Low levels of a sum of two powers, bounded by tangent power laws

In the continuum in three dimensions, H = −∇² + V(r) (ħ = 1, mass ½), with V(r) = r² + 15√r. A level (n,ℓ) has n radial nodes and angular momentum ℓ. Bound (0,0), (0,1), (0,2), (1,1), (0,3), (2,0), (1,2), (0,4) and (2,1), with errors relative to each level's kinetic energy.

Bounds are rounded outwards (lower ones down, upper ones up). Errors and gaps come from the printed numbers.

Here V′ = 7.5/√r + 2r is positive, and V″ = 2 − 3.75/r^(3/2). If V is a convex function of h(r), each tangent c + a h lies below V and bounds every level from below, by min–max. Concavity gives upper bounds. Any contact radius t is valid. The tables round the best t, and give the tangent's a and c, the level in the potential a h, and the bound that results. Errors are measured from the middle of the node count's intervals, in the last table.

For h = −1/r, rV″ + 2V′ = 11.25/√r + 6r is positive, so V is convex in h. Then a = 7.5t^(3/2) + 2t³ and c = 22.5√t + 3t². The Coulomb levels give E ≥ c − 0.25a²/N², with N = n + ℓ + 1. This is best where t³V′ = 7.5t^(5/2) + 2t⁴ equals 2N².
level | N | t | a | c | level of a h | lower | error
(0,0) | 1 | 0.56 | 3.494 | 17.778 | −3.052 | 14.72 | 53%
(0,1) | 2 | 0.94 | 8.4964 | 24.465 | −4.512 | 19.95 | 30%
(0,2) | 3 | 1.25 | 14.388 | 29.843 | −5.750 | 24.09 | 22%
(1,1) | 3 | 1.25 | 14.388 | 29.843 | −5.750 | 24.09 | 56%
(0,3) | 4 | 1.52 | 21.078 | 34.671 | −6.942 | 27.72 | 17%
(2,0) | 3 | 1.25 | 14.388 | 29.843 | −5.750 | 24.09 | 82%
(1,2) | 4 | 1.52 | 21.078 | 34.671 | −6.942 | 27.72 | 45%
(0,4) | 5 | 1.76 | 28.415 | 39.142 | −8.074 | 31.06 | 14%
(2,1) | 4 | 1.52 | 21.078 | 34.671 | −6.942 | 27.72 | 68%

For h = r², rV″ − V′ = −11.25/√r is negative, so V is concave in h. Then a = 3.75/t^(3/2) + 1 and c = 11.25√t. The oscillator gives E ≤ c + M√a, with M = 4n + 2ℓ + 3. This is best where t³V′ = 7.5t^(5/2) + 2t⁴ equals 0.5M².
level | M | t | a | c | level of a h | upper | error
(0,0) | 3 | 0.76 | 6.660 | 9.808 | 7.742 | 17.55 | 24%
(0,1) | 5 | 1.1 | 4.2504 | 11.799 | 10.308 | 22.11 | 13%
(0,2) | 7 | 1.39 | 3.2883 | 13.264 | 12.694 | 25.96 | 8.2%
(1,1) | 9 | 1.64 | 2.7855 | 14.407 | 15.021 | 29.43 | 17%
(0,3) | 9 | 1.64 | 2.7855 | 14.407 | 15.021 | 29.43 | 5.8%
(2,0) | 11 | 1.87 | 2.46646 | 15.384 | 17.275 | 32.66 | 21%
(1,2) | 11 | 1.87 | 2.46646 | 15.384 | 17.275 | 32.66 | 13%
(0,4) | 11 | 1.87 | 2.46646 | 15.384 | 17.275 | 32.66 | 4.3%
(2,1) | 13 | 2.1 | 2.2323 | 16.303 | 19.423 | 35.73 | 17%

For h = √r, rV″ + V′/2 = 3r is positive, so V is convex in h. Then a = 15 + 4t^(3/2) and c = −3t². By scaling, E ≥ c + ε a^(4/5), where ε is a node-count bound for −∇² + √r.
level | ε | t | a | c | level of a h | lower | error
(0,0) | 1.8333 | 0.69 | 17.2926 | −1.4283 | 17.9276 | 16.49 | 4.7%
(0,1) | 2.3004 | 1.04 | 19.2424 | −3.245 | 24.503 | 21.25 | 4.4%
(0,2) | 2.6575 | 1.33 | 21.1353 | −5.307 | 30.513 | 25.20 | 4.0%
(1,1) | 2.8543 | 1.5 | 22.3485 | −6.750 | 34.269 | 27.51 | 9.1%
(0,3) | 2.9544 | 1.59 | 23.0197 | −7.584 | 36.320 | 28.73 | 3.6%
(2,0) | 3.0511 | 1.68 | 23.710 | −8.467 | 38.406 | 29.93 | 12%
(1,2) | 3.1203 | 1.74 | 24.181 | −9.083 | 39.900 | 30.81 | 8.8%
(0,4) | 3.2123 | 1.83 | 24.902 | −10.047 | 42.054 | 32.00 | 3.4%
(2,1) | 3.2858 | 1.89 | 25.393 | −10.716 | 43.693 | 32.97 | 12%

A validated node count gives the true levels. They are shown with the gap between the best bounds above, the uncertified kinetic energy and mean radius, and the local power 1 + rV″/V′ there:
level | E between | envelope gap | ⟨T⟩ | ⟨r⟩ | power
(0,0) | 16.665 and 16.666 | 29% | 3.70 | 0.715 | 0.71
(0,1) | 21.470 and 21.471 | 17% | 5.04 | 1.06 | 0.84
(0,2) | 25.448 and 25.449 | 12% | 6.27 | 1.35 | 0.94
(1,1) | 28.174 and 28.175 | 26% | 7.30 | 1.54 | 1.01
(0,3) | 29.000 and 29.001 | 9.4% | 7.44 | 1.60 | 1.03
(2,0) | 30.940 and 30.941 | 33% | 8.34 | 1.73 | 1.07
(1,2) | 31.550 and 31.551 | 22% | 8.46 | 1.77 | 1.08
(0,4) | 32.287 and 32.288 | 7.7% | 8.58 | 1.83 | 1.10
(2,1) | 34.124 and 34.125 | 29% | 9.48 | 1.93 | 1.13

Of the eight steps between these levels in order of energy, the envelopes prove (0,0) < (0,1), (0,1) < (0,2), (0,2) < (1,1), (0,3) < (2,0) and (0,4) < (2,1). Convexity in −1/r itself (Baumgartner–Grosse–Martin) puts (1,1) above (0,2), (2,0) above (1,1), (1,2) above (0,3) and (2,1) above (1,2), in fact by 2.7, 2.8, 2.6 and 2.6. Concavity in r² puts (1,1) below (0,3), (2,0) below (1,2) and (1,2) below (0,4), in fact by 0.83, 0.61 and 0.74.